Building the Kantorovich potential of three electrons on 7 sites of a square lattice

A finite lattice model has three electrons, at most two per site. The sites are A (0,0), B (1,0), C (2,0), D (0,1), E (1,1), F (1,2), G (1,3):

  A B C
  D E
    F
    G

The Coulomb pair energy 36/r is rounded to w = 36, 25, 18, 16, 12, 11 at squared distances r² = 1, 2, 4, 5, 9, 10. A pair on one site has w = 50. The mean occupations are ρ = A 0.7, B 0.4, C 0.2, D 0.2, E 0.2, F 0.8, G 0.5. A plan is a mixture of configurations (lists of occupied sites) with these means, and V is the least mean repulsion of any plan. No quantum state with these occupations has less.

The pair energies are
   A  B  C  D  E  F  G
A 50 36 18 36 25 16 11
B    50 36 25 36 18 12
C       50 16 25 16 11
D          50 36 25 16
E             50 36 18
F                50 36
G                   50

Given any potential u on the sites, call a configuration's repulsion minus its sum of u its net energy. If c is the lowest of the 77 net energies, averaging gives V ≥ c + Σ u_i ρ_i. Start from the Hartree potential Σ_j w_ij ρ_j, rounded: u = A 84, B 85, C 64, D 84, E 92, F 92, G 75. The lowest is AEG, with c = 54 − 84 − 92 − 75 = −197, so V ≥ −197 + 251.9 = 54.9.

If every lowest configuration has at most k electrons in a set S, but ρ(S) > k, raising u on S by δ gains δ(ρ(S) − k), until a fuller configuration ties. Each step scans many sets for an S with a large gain. It lists the configurations that are lowest, then one that ties with them soonest and its present net energy.
1. S = BCFG has ρ = 1.9 but gets 1 from AEG. BDF has 2 there, at 68 − 85 − 84 − 92 = −193, so δ = 4. Now u = (84, 89, 68, 84, 92, 96, 79), c = −201, V ≥ 58.5.
2. S = CFG has ρ = 1.5 but gets 1 from AEG, BDF. ACF has 2 there, at 50 − 84 − 68 − 96 = −198, so δ = 3. Now u = (84, 89, 71, 84, 92, 99, 82), c = −204, V ≥ 60.
3. S = ADFG has ρ = 2.2 but gets 2 from ACF, AEG, BDF, BFG. AFG has 3 there, at 63 − 84 − 99 − 82 = −202, so δ = 2. Now u = (86, 89, 71, 86, 92, 101, 84), c = −208, V ≥ 60.4.
4. S = AB has ρ = 1.1 but gets 1 from ACF, AEG, AFG, BDF, BFG. ABF has 2 there, at 70 − 86 − 89 − 101 = −206, so δ = 2. Now u = (88, 91, 71, 86, 92, 101, 84), c = −210, V ≥ 60.6.

The lowest configurations can now be mixed into ρ, and such a plan attains the bound:
probability | configuration | repulsion | sum of u
0.2 | ACF | 18 + 16 + 16 = 50 | 260
0.2 | AEG | 25 + 11 + 18 = 54 | 264
0.2 | AFG | 16 + 11 + 36 = 63 | 273
0.2 | BDF | 25 + 18 + 25 = 68 | 278
0.1 | ABF | 36 + 16 + 18 = 70 | 280
0.1 | BFG | 18 + 12 + 36 = 66 | 276
Hence V = 0.2·50 + 0.2·54 + 0.2·63 + 0.2·68 + 0.1·70 + 0.1·66 = 60.6, which is 65.07 below the mean field, ½Σ_ij w_ij ρ_i ρ_j = 125.67. Relative to that 65.07, the gap was 8.8% initially, 3.2% after step 1, 0.92% after step 2 and 0.31% after step 3.